The Hartree–Fock weight in pyrazinium, from energy moments

Pyrazinium, C₄H₅N₂⁺, is the planar ring NH–CH–CH–N–CH–CH, numbered 1 to 6 in that order. The ring atoms lie on a circle in the yz plane, with z pointing from its centre to N1 and numbers increasing from +z towards +y, and outside bonds are radial. Its bonds, and their symmetric copies, are N1–C2 = 1.34, C2–C3 = 1.40, C3–N4 = 1.33, N–H = 1.01 and C–H = 1.09 Å. Ĥ is the Coulomb Hamiltonian of 6 π electrons (36 more are frozen) in 6 orbitals: π₁² π₂² π₃² of Hartree–Fock (RHF) in cc-pVDZ, and the 3 virtual π combinations closest to the STO-3G space. Its rounded integrals define a finite-basis problem, not the continuum one. Energies are in mEh, with totals counted from E(RHF) = −263.053 Eh. The Fock levels are π₁ −824 (48% on N1), π₂ −671 (42% on N4), π₃ −569 (27% each on C2 and C6), π₄ −73 (29% on N4), π₅ −3 (27% each on C3 and C5) and π₆ 200. Percentages are uncertified weights of orbitals on atoms and, below, of vectors in excitations i → a of the RHF determinant (only the largest are listed).

ψ is the lowest of 95 ¹A₁ states (in C₂v), with energy E₀. Bound w = |⟨Φ|ψ⟩|², for the RHF determinant Φ, from its Lanczos coefficients a_k (diagonal) and b_k, which encode its energy moments, and a sharp floor under the second level. Bounds are rounded outwards. Widths are taken from the printed bounds; other table entries, intermediate steps and diagnostics use unrounded values.

As exceptions, (V/D)², the share of the variance and the share of the slack come from the printed numbers.

The second ¹A₁ level (34% π₃ → π₅), rounded down, is β = 276. A verified Cholesky factorization of Ĥ − β plus a rank-one term proves that only ψ lies below it (this step needs the whole matrix, and is not timed below). So w is Φ's whole weight below 276. These are the heaviest excitations in ψ, each with the norm V and mean energy D of its part of ĤΦ, and the first-order weight (V/D)² (all uncertified):
excitation | coupling V | energy D | (V/D)² | weight in ψ
π₂ π₃ → π₄ π₅ | 95 | 796 | 0.014 | 0.018
π₃² → π₅² | 83 | 638 | 0.017 | 0.017
π₂² → π₄² | 83 | 741 | 0.013 | 0.013
π₁ π₃ → π₅ π₆ | 67 | 1226 | 0.0030 | 0.0073
π₁ π₂ → π₄ π₆ | 71 | 1238 | 0.0033 | 0.0063

Their V² make up 56% of the variance, b₁² = 241.05². With a₁ = 0, Cantelli's inequality gives w ≥ 276²/(276² + 241.05²) ≈ 0.567. Next, a₂ = 864.93, so the Ritz values are 432.465 ∓ √(432.465² + 241.05²) = −62.64 and 927.57. As E₀ is below the first, averaging (Ĥ − 927.57)² in Φ gives w ≤ (241.05² + 927.57²)/990.21² ≈ 0.937 (Gauss). For the other side, the pivots of the Lanczos matrix minus β start from d₁ = −276, with d₂ = 864.93 − 276 + 241.05²/276 = 799.5. Closing the chain with a* = β + b₂²/d₂ = 276 + 396.92²/799.5 = 473.1 makes β an eigenvalue, with the levels −86.7, 276 and 1148.7 (Gauss–Radau) and the lowest eigenvector (1, −0.3597, 0.2550). No spectrum with these moments has less weight below β (Chebyshev–Markov–Stieltjes), so w ≥ 1/(1 + 0.3597² + 0.2550²) ≈ 0.837.

Repeating this for 7 steps (0.2 ms to find a_k and b_k), the lowest levels also enclose E₀ (Lehmann, Ritz). The last column uses the uncertified w = 0.90484:
k | a_k | b_k | d_k | a* | E₀ ≥ | E₀ ≤ | w ≥ | w ≤ | width/(1 − w)
1 | 0 | 241 | −276 | 65 | −210.6 | 0 | 0.567 | 1 | 4.6
2 | 865 | 397 | 799 | 473 | −86.7 | −62.6 | 0.837 | 0.937 | 1.1
3 | 1338 | 625 | 865 | 727 | −75.5 | −70.5 | 0.887 | 0.916 | 0.30
4 | 1717 | 775 | 989 | 883 | −73.4 | −72.1 | 0.8998 | 0.9085 | 0.091
5 | 1828 | 656 | 945 | 731 | −72.88 | −72.62 | 0.9036 | 0.9059 | 0.024
6 | 1709 | 765 | 978 | 874 | −72.771 | −72.710 | 0.90458 | 0.90521 | 0.0066
7 | 1476 | 629 | 601 | 934 | −72.755 | −72.739 | 0.90476 | 0.90495 | 0.0020

At k = 3, 62% of the slack is in the lower bound, whose spectrum puts 0.056 at 276. The true second level has 0.00059, and the heaviest excited levels have 0.012 at 490 (20% π₃² → π₅²), 0.013 at 533 (22% π₂ → π₆) and 0.0097 at 609 (20% π₁ → π₆), uncertified. Lowering β to 102 or −3 would leave w ≥ 0.830 or 0.586. Knowing E₀ = −72.75 would give Eckart's w ≥ 276/348.75 ≈ 0.791, and Gordon's w ≤ 1/(1 + (72.75/241.05)²) ≈ 0.917, and then [0.892, 0.908] at k = 2, [0.9022, 0.9055] at k = 3 and [0.90422, 0.90500] at k = 4.